Anisotropic two-photon Rabi model: second level of a sector

A doublet (σz = ±1, σ₊ = σ₋† = |↑⟩⟨↓|) couples to an untruncated oscillator a. In units of a's quantum,
H = a†a + 0.5σz + 0.2(a²σ₊ + a†²σ₋) + 0.4(a†²σ₊ + a²σ₋).
Enclose the second-lowest eigenvalue E among the states that H connects to |0,↓⟩ (no quanta).

Bounds are rounded outwards (lower ones down, upper ones up). Gaps come from the printed numbers.

a²σ₊ annihilates |0,↓⟩, and a†²σ₊ and a†²σ₋ alternately generate |0,↓⟩, |2,↑⟩, |4,↓⟩, |6,↑⟩, |8,↓⟩, …. In this chain d(n) = ⟨n|H|n⟩ and β(n) = ⟨n−1|H|n⟩², counting sites from 0.
|4j,↓⟩: d(2j) = 4j − 0.5, β(2j) = 0.04(4j)(4j−1).
|4j+2,↑⟩: d(2j+1) = (4j+2) + 0.5 = 4j + 2.5, β(2j+1) = 0.16(4j+2)(4j+1).
Thus d = −0.5, 2.5, 3.5, 6.5, 7.5, 10.5, 11.5, 14.5, … and β = 0, 0.32, 0.48, 4.8, 2.24, 14.4, 5.28, 29.12, ….

For any weight q > 0, a link can lower the energy by at most qψ(n)² + (β/q)ψ(n−1)², by a completed square. So H ≥ diag R, with R(n) = d(n) − q(n) − β(n+1)/q(n+1) and q(0) = 0. For the tail, q(2j) = 0.4(4j) and q(2j+1) = 0.64(4j+2) give
R(2j) = 4j − 0.5 − 0.4(4j) − 0.25(4j+1) = 1.4j − 0.75,
R(2j+1) = 4j + 2.5 − 0.64(4j+2) − 0.1(4j+3) = 1.04j + 0.92.
Beyond site 7, R(n) ≥ R(8) = 4.85 ≥ x = 1.781, so there the pivots of H − x, eliminated inwards by p(n) = d(n) − x − β(n+1)/p(n+1), are at least q(n). From q(8) = 6.4, rounding down:
p(7): 12.719 − 9.6/6.4 → 11.219
p(6): 9.719 − 29.12/11.219 → 7.123
p(5): 8.719 − 5.28/7.123 → 7.977
p(4): 5.719 − 14.4/7.977 → 3.913
p(3): 4.719 − 2.24/3.913 → 4.146
p(2): 1.719 − 4.8/4.146 → 0.561
p(1): 0.719 − 0.48/0.561 → −0.137
p(0): −2.281 + 0.32/0.137 → 0.054
With one negative pivot, Sylvester's law of inertia allows at most one level below x, so E ≥ 1.781.

Cutting the chain after site 7 can only raise each level (Ritz). At x = 1.784, rounding up:
p(7): 12.716 → 12.716
p(6): 9.716 − 29.12/12.716 → 7.426
p(5): 8.716 − 5.28/7.426 → 8.005
p(4): 5.716 − 14.4/8.005 → 3.918
p(3): 4.716 − 2.24/3.918 → 4.145
p(2): 1.716 − 4.8/4.145 → 0.558
p(1): 0.716 − 0.48/0.558 → −0.144
p(0): −2.284 + 0.32/0.144 → −0.061
Two are negative, so E < 1.784.

Likewise, with more digits and enough sites to converge, for levels 1 to 3:
level | uncoupled | lower | upper
1 | −0.5 | −0.6079 | −0.6078
2 | 2.5 | 1.7824 | 1.7825
3 | 3.5 | 2.9591 | 2.9592
Levels 2 and 3 stay at least 1.17 apart.

Levels 1 to 3 have the mean spacing D ≈ 1.78. Each row is a separate certificate, whose pivots keep more digits than the worked ones.
last site kept | lower (pivots) | upper (chain cut there) | gap/D | time
1 | 0.65 (tail) | 2.61 | 1.1 | 2 ms
2 | 1.72 | 2.24 | 0.29 | 3 ms
4 | 1.772 | 1.807 | 0.020 | 3 ms
6 | 1.7820 | 1.7833 | 7.3e-4 | 2 ms
9 | 1.7824690 | 1.7824722 | 1.8e-6 | 2 ms
11 | 1.782470475 | 1.782470533 | 3.3e-8 | 3 ms
(tail): set by the least R further out.

The uncertified eigenvector's largest weights are 49% on |4,↓⟩, 32% on |2,↑⟩ and 14% on |6,↑⟩, with ⟨a†a⟩ ≈ 3.66 and ⟨σz⟩ ≈ −0.070.